A sum of squares for a Kitaev–Γ model on a square

Each site has a spin ½ with Pauli matrices X, Y, Z, and a string is a product of these. Enclose the lowest eigenvalue E₀ of
  (a) H = −2Z₁Z₂ − X₁X₄ − 2X₂X₃ − 2Z₃Z₄ + 2X₁Y₂ + 2Y₁X₂ − Y₁Z₄ − Z₁Y₄ + 2Y₂Z₃ + 2Z₂Y₃ + 2X₃Y₄ + 2Y₃X₄
  (b) H = −X₁X₂ − Z₁Z₄ − Z₂Z₃ − X₃X₄ + Y₁Z₂ + Z₁Y₂ + X₁Y₄ + Y₁X₄ + X₂Y₃ + Y₂X₃ + Y₃Z₄ + Z₃Y₄

Bounds are rounded outwards (lower ones down, upper ones up). Unless stated otherwise, percentages come from the rounded numbers as printed.

(a) Giving each term its own lowest eigenvalue, E₀ ≥ −21. The aim is to write the energy as a constant plus squares A†A, whose means cannot be negative. H is unchanged by the site permutation (1 4)(2 3). Average the ground state over the group that this generates, and write ≃ between operators that then have equal means. Then H ≃ −4Z₁Z₂ − X₁X₄ − 2X₂X₃ + 4X₁Y₂ + 4Y₁X₂ − 2Y₁Z₄ + 4Y₂Z₃. In A†A, two strings with real coefficients leave a cross term only if they commute, and a relative factor i reverses that. Take
  A₁ = 10 + Y₂Z₃ + 10X₃Y₄ + 4iX₁X₃Z₄ + Z₁Y₃
    A₁†A₁ = 218 + 20Y₂Z₃ + 200X₃Y₄ + 20Z₁Y₃ − 8X₁Y₂Y₃Z₄ − 80X₁X₄ ≃ 218 + 20Y₂Z₃ + 200Y₁X₂ + 20Z₁Y₃ − 8Z₁Y₂Y₃X₄ − 80X₁X₄
  A₂ = 8 − 4Z₃Z₄ − 2Z₁Y₄ + 4Z₂Y₃ + 2Y₃X₄ + iY₁Y₂Y₃ + 2Y₁X₃ − X₁Z₃
    A₂†A₂ = 110 − 64Z₃Z₄ − 32Z₁Y₄ + 64Z₂Y₃ + 32Y₃X₄ + 32Y₁X₃ − 16X₁Z₃ − 16X₃Y₄ − 8Y₁Y₂X₃Z₄ + 8X₁Z₄ − 16Z₁Z₂Y₃Y₄ − 4X₁Y₂Y₃Y₄ + 16Z₂X₄ + 8Y₁X₂ − 4Y₂Z₃ + 4Z₁Y₃ ≃ 110 − 64Z₁Z₂ − 32Y₁Z₄ + 60Y₂Z₃ + 32X₁Y₂ + 32Y₁X₃ − 8Y₁X₂ − 8Y₁Y₂X₃Z₄ + 8Z₁X₄ − 16Y₁Y₂Z₃Z₄ − 4Y₁Y₂Y₃X₄ + 4Z₁Y₃
  A₃ = 4Y₂Z₃ − 4Z₂Y₃ + iZ₁Y₂X₃ − 4iY₂X₃X₄ + 4iZ₂Z₃Y₄ + 2Z₁X₃
    A₃†A₃ = 69 − 32X₂X₃ − 8Z₁Y₃ + 32Y₃X₄ − 32X₂Y₄ + 32X₃Y₄ − 8Z₁X₄ + 8Z₁X₂Y₃Y₄ + 16Z₁Z₂Y₃Y₄ ≃ 69 − 32X₂X₃ − 8Z₁Y₃ + 32X₁Y₂ − 32Y₁X₃ + 32Y₁X₂ − 8Z₁X₄ + 8Y₁Y₂X₃Z₄ + 16Y₁Y₂Z₃Z₄
Let W = A₁†A₁ + 5A₂†A₂ + 5A₃†A₃, and compare it with the energy term by term:
operator | coefficient in W | in 80H
Z₁Z₂ | 5·(−64) = −320 | −320
X₁X₄ | −80 | −80
X₂X₃ | 5·(−32) = −160 | −160
X₁Y₂ | 5·32 + 5·32 = 320 | 320
Y₁X₂ | 200 + 5·(−8) + 5·32 = 320 | 320
Y₁Z₄ | 5·(−32) = −160 | −160
Y₂Z₃ | 20 + 5·60 = 320 | 320
Z₁Y₃ | 20 + 5·4 + 5·(−8) = 0 | 0
Z₁Y₂Y₃X₄ | −8 | 0
Y₁X₃ | 5·32 + 5·(−32) = 0 | 0
Y₁Y₂X₃Z₄ | 5·(−8) + 5·8 = 0 | 0
Z₁X₄ | 5·8 + 5·(−8) = 0 | 0
Y₁Y₂Z₃Z₄ | 5·(−16) + 5·16 = 0 | 0
Y₁Y₂Y₃X₄ | 5·(−4) = −20 | 0
1 | 218 + 5·110 + 5·69 = 1113 | 0
So 80H ≃ W − 1113 + 8Z₁Y₂Y₃X₄ + 20Y₁Y₂Y₃X₄. As ⟨W⟩ ≥ 0 and no string's mean exceeds 1 in size, E₀ ≥ (−1113 − 8 − 20)/80 = −14.2625.

For an upper bound, start from the state with Z₁Z₂ = 1, X₁Y₂ = Y₃X₄ = X₃Y₄ = −1. With c = cos θ and s = sin θ, U = exp(iθG/2) has U†PU = cP + i·sPG if P anticommutes with G. Apply U in turn for
  G = Z₂Z₃Y₄, c₁ = 24/25, s₁ = −7/25
  G = Y₂X₃X₄, c₂ = 24/25, s₂ = −7/25
  G = Z₁Y₂X₃, c₃ = 24/25, s₃ = −7/25
Only products of the fixed strings have nonzero means in the starting state, so ⟨Z₁Z₂⟩ = c₂c₃ + s₁s₂s₃ = 14057/15625, ⟨X₁X₄⟩ = ⟨Y₁Z₄⟩ = ⟨Z₁Y₄⟩ = 0, ⟨X₂X₃⟩ = s₁s₂c₃ − c₂s₃ = 5376/15625, ⟨Z₃Z₄⟩ = c₁c₃ = 576/625, ⟨X₁Y₂⟩ = −c₁c₃ = −576/625, ⟨Y₁X₂⟩ = ⟨X₃Y₄⟩ = −c₁c₂ = −576/625, ⟨Y₂Z₃⟩ = s₂c₃ − s₁c₂s₃ = −5376/15625, ⟨Z₂Y₃⟩ = s₁ = −7/25, ⟨Y₃X₄⟩ = −c₂c₃ − s₁s₂s₃ = −14057/15625. This gives ⟨H⟩ = −2·(14057/15625) − 2·(5376/15625) − 2·(576/625) + 2·(−576/625) + 2·(−576/625) + 2·(−5376/15625) + 2·(−7/25) + 2·(−576/625) + 2·(−14057/15625) ≤ −12.9076.

Hence −14.2625 ≤ E₀ ≤ −12.9076, a gap of 10% of the trial energy's depth below the spectrum's mean (at 0). Numerically (uncertified) E₀ ≈ −13.2737, so the lower bound has 73% of the slack. Of the unrounded lower bound's slack in the ground state, in shares rounded to add up, the squares in turn hold 21%, 18%, 24%, and the leftover terms 37%.

(b) Term by term, E₀ ≥ −12. H is unchanged by the site permutations (1 2)(3 4) and (1 3)(2 4). Average the ground state over the group that these generate, and write ≃ between operators that then have equal means. Then H ≃ −2X₁X₂ − 2Z₁Z₄ + 4Y₁Z₂ + 4Y₁X₄. Take
  A₁ = 8 − 2Z₂Z₃ − 2X₃X₄ + 4Z₁Y₂ + 2X₁Y₄ + 3X₂Y₃
    A₁² = 101 − 32Z₂Z₃ − 32X₃X₄ + 64Z₁Y₂ + 32X₁Y₄ + 48X₂Y₃ − 8X₁Z₂Z₃Y₄ − 12Y₂X₃ − 16Z₁Y₂X₃X₄ + 12X₁X₂Y₃Y₄ ≃ 101 − 32Z₁Z₄ − 32X₁X₂ + 64Y₁Z₂ + 68Y₁X₄ − 8Y₁Z₂Z₃X₄ − 16Y₁Z₂X₃X₄ + 12Y₁Y₂X₃X₄
  A₂ = 2Z₁Z₃X₄ − 6X₂X₃Y₄ + 3iX₁Z₃ + 4iX₁Y₃
    A₂†A₂ = 65 + 24Z₁X₂Y₃Z₄ − 12Y₁X₄ − 36X₁X₂Y₃Y₄ + 48X₁X₂Z₃Y₄ ≃ 65 + 24Y₁Z₂Z₃X₄ − 12Y₁X₄ − 36Y₁Y₂X₃X₄ + 48Y₁Z₂X₃X₄
Let W = 3A₁² + A₂†A₂:
operator | in W | in 48H
X₁X₂ | 3·(−32) = −96 | −96
Z₁Z₄ | 3·(−32) = −96 | −96
Y₁Z₂ | 3·64 = 192 | 192
Y₁X₄ | 3·68 − 12 = 192 | 192
Y₁Z₂Z₃X₄ | 3·(−8) + 24 = 0 | 0
Y₁Z₂X₃X₄ | 3·(−16) + 48 = 0 | 0
Y₁Y₂X₃X₄ | 3·12 − 36 = 0 | 0
1 | 3·101 + 65 = 368 | 0
So 48H ≃ W − 368. As ⟨W⟩ ≥ 0, E₀ ≥ −23/3 ≥ −7.6667.

For an upper bound, start from the state with X₁X₂ = 1, Y₁Z₂ = Y₃Z₄ = Z₃Y₄ = −1. Apply U in turn for
  G = X₂X₃Y₄, c₁ = 24/25, s₁ = 7/25
  G = X₁Y₂Z₃, c₂ = 24/25, s₂ = 7/25
  G = Y₂Z₃Z₄, c₃ = 24/25, s₃ = 7/25
  G = Y₁Z₃Z₄, c₄ = 40/41, s₄ = 9/41
Then ⟨X₁X₂⟩ = c₂c₃c₄ − s₁s₂s₃c₄ = 112456/128125, ⟨Z₁Z₄⟩ = ⟨X₁Y₄⟩ = 0, ⟨Z₂Z₃⟩ = s₂c₃ + s₁c₂s₃ = 5376/15625, ⟨X₃X₄⟩ = c₁c₂ = 576/625, ⟨Y₁Z₂⟩ = −c₁c₃ = −576/625, ⟨Z₁Y₂⟩ = −c₁c₂c₄ = −4608/5125, ⟨Y₁X₄⟩ = −c₁c₃s₄ = −5184/25625, ⟨X₂Y₃⟩ = −s₁c₄ = −56/205, ⟨Y₂X₃⟩ = −s₁s₂c₃c₄ − c₂s₃c₄ = −43008/128125, ⟨Y₃Z₄⟩ = −c₂c₃c₄ + s₁s₂s₃c₄ = −112456/128125, ⟨Z₃Y₄⟩ = −c₁c₃c₄ = −4608/5125. This gives ⟨H⟩ = −112456/128125 − 5376/15625 − 576/625 − 576/625 − 4608/5125 − 5184/25625 − 56/205 − 43008/128125 − 112456/128125 − 4608/5125 ≤ −6.5520.

Hence −7.6667 ≤ E₀ ≤ −6.5520, a gap of 17% of the trial energy's depth below the spectrum's mean (at 0). Numerically E₀ ≈ −7.2915, so the upper bound has 66% of the slack. The squares hold 63%, 37%.